Sturmian bounds for H₈⁷⁺ as a piece of the triangular lattice

Nuclei 1–8, each of charge 1, are fixed in the xy plane at (0,1), (0,3), (1,0), (1,2), (3,0), (3,2), (4,1) and (4,3), with x in units of 0.75 and y in units of 0.75√3. An electron in ℝ³, at distances r₁, …, r₈ from them, has H = −½Δ − 1/r₁ − … − 1/r₈ in atomic units. We enclose its ground energy E.

Bounds are rounded outwards (lower ones down, upper ones up), and the ratios Mv/v up for E's lower bound and down for its upper one. Gaps and percentages of −E come from the printed bounds.

The point group C₂v makes the sites within {1,7}, {2,8}, {3,5} and {4,6} equivalent. The table gives the distances Rᵢⱼ, the potential of the other charges Zⱼ, and ⟨H⟩ (rounded up) in each nucleus's own 1s orbital. Distances, overlaps and matrices are shown rounded, but used unrounded.
site | to 1 | to 2 | to 3 | to 4 | to 5 | to 6 | to 7 | to 8 | Σ Zⱼ/Rᵢⱼ | 1s energy
1 | 0 | 2.60 | 1.5 | 1.5 | 2.60 | 2.60 | 3 | 3.97 | 3.07 | −3.38
2 | 2.60 | 0 | 3.97 | 1.5 | 4.5 | 2.60 | 3.97 | 3 | 2.50 | −2.89
3 | 1.5 | 3.97 | 0 | 2.60 | 1.5 | 3 | 2.60 | 4.5 | 2.91 | −3.22
4 | 1.5 | 1.5 | 2.60 | 0 | 3 | 1.5 | 2.60 | 2.60 | 3.49 | −3.71
Site 4 gives E ≤ −3.71, and merging all 8 units of charge gives E ≥ −32.

In the inner product of −½Δ + k²/2, k/rᵢ = Σₙ Pᵢₙ/n, where Pᵢₙ projects on the n² Sturmians of shell n about site i (hydrogen orbitals, all with exponent k). So H ≥ −k²/2 exactly when K = Σ ZᵢPᵢₙ/n is at most k (Birman–Schwinger). Past shell N, replacing 1/n by 1/(N+1) raises K and gives a lower bound on E, while replacing it by 0 gives an upper bound. As Σₙ Pᵢₙ = 1, either leaves a finite matrix.

For N = 1, K ≤ 4 + ½Σ ZᵢPᵢ₁, and that sum's nonzero eigenvalues are those of Mᵢⱼ = S(Rᵢⱼ)Zⱼ, with the overlap S(R) = (1+kR)e^(−kR). For a positive v, the top one lies between the least and greatest (Mv)ᵢ/vᵢ (Collatz–Wielandt). At k = 4.6, S(1.5) = 0.0080 and the rest are under 0.0005. With v = 1 the greatest ratio is 1.025. So K ≤ 4 + 1.025/2 ≤ 4.6, and E ≥ −10.58.
For the upper bound, K ≥ Σ ZᵢPᵢ₁. At k = 1.73, S(1.5) = 0.268, S(2.60) = 0.061, S(3) = 0.034, S(3.97) = 0.0082 and S(4.5) = 0.0037. Here are M, with its columns summed over equivalent sites, and a v:
M | 1,7 | 2,8 | 3,5 | 4,6 | v | Mv/v
1 | 1.034 | 0.070 | 0.330 | 0.330 | 3 | 1.850
2 | 0.070 | 1.034 | 0.012 | 0.330 | 2 | 1.816
3 | 0.330 | 0.012 | 1.268 | 0.096 | 3 | 1.733
4 | 0.330 | 0.330 | 0.096 | 1.268 | 4 | 1.752
So K reaches 1.733 ≥ 1.73, and E ≤ −1.49645.

More shells, with k tuned, give these bounds in interval arithmetic. Only functions invariant under C₂v are needed, as the ground state is positive.
N | functions | tail 8/(N+1) | lower | upper | gap/(−E) | time
1 | 4 | 4 | −10.2 | −1.5 | 212% | 60 ms
2 | 16 | 8/3 | −5.82 | −2.32 | 85% | 50 ms
3 | 40 | 2 | −4.58 | −3.06 | 37% | 40 ms
4 | 80 | 8/5 | −4.25 | −3.60 | 16% | 60 ms
6 | 224 | 8/7 | −4.140 | −4.051 | 2.2% | 0.1 s
8 | 480 | 8/9 | −4.125 | −4.098 | 0.66% | 0.4 s
12 | 1456 | 8/13 | −4.1188 | −4.1115 | 0.18% | 4.1 s
13 | 1820 | 4/7 | −4.1182 | −4.1124 | 0.14% | 5.9 s
From N = 8 to 13 the gap falls like N^−3.2. The upper bound passes site 4's −3.71 by N = 6. An uncertified Ritz calculation in 380 Gaussians gives −4.1161.

A cut only misprices the weight beyond it. Here, uncertified, are the N = 13 trial state's weights ⟨Pᵢₙ⟩ in percent, the Gaussians' ⟨1/rᵢ⟩ = −∂E/∂Zᵢ, and the same derivative of the N = 2 lower bound.
site | n=1 | 2 | 3 | 4 | 5 | 6 | n>6 | ⟨1/rᵢ⟩ | at N=2
1 | 7.9 | 17.7 | 27.2 | 25.7 | 13.7 | 4.6 | 3.2 | 0.614 | 1.30
2 | 1.4 | 6.5 | 19.0 | 29.1 | 23.7 | 11.5 | 8.8 | 0.442 | 1.12
3 | 3.2 | 9.0 | 18.7 | 26.2 | 23.8 | 12.4 | 6.7 | 0.478 | 1.21
4 | 25.3 | 30.9 | 24.5 | 13.3 | 3.8 | 1.1 | 1.1 | 0.908 | 1.59
So ⟨−½Δ⟩ ≈ −4.116 + 2×0.614 + 2×0.442 + 2×0.478 + 2×0.908 ≈ 0.77. Cutting only some sites from 8 shells to 2 drops the lower bound from −4.125 to −4.546 for {3,5} (10% of −E), −4.542 for {2,8} (10%), −4.353 for {1,7} (5.5%) and −4.237 for {4,6} (2.7%).

Changing the charge of {3,5}, at N = 8:
charge | E
0.25 | [−3.504, −3.484]
0.5 | [−3.698, −3.676]
0.75 | [−3.902, −3.878]
1 | [−4.125, −4.098]
1.25 | [−4.401, −4.359]
1.5 | [−4.82, −4.70]
E is concave in it, with slope −2⟨1/r₃⟩. So the chords from 1 to 0.5 and 1.25 prove 0.40 ≤ ⟨1/r₃⟩ ≤ 0.606.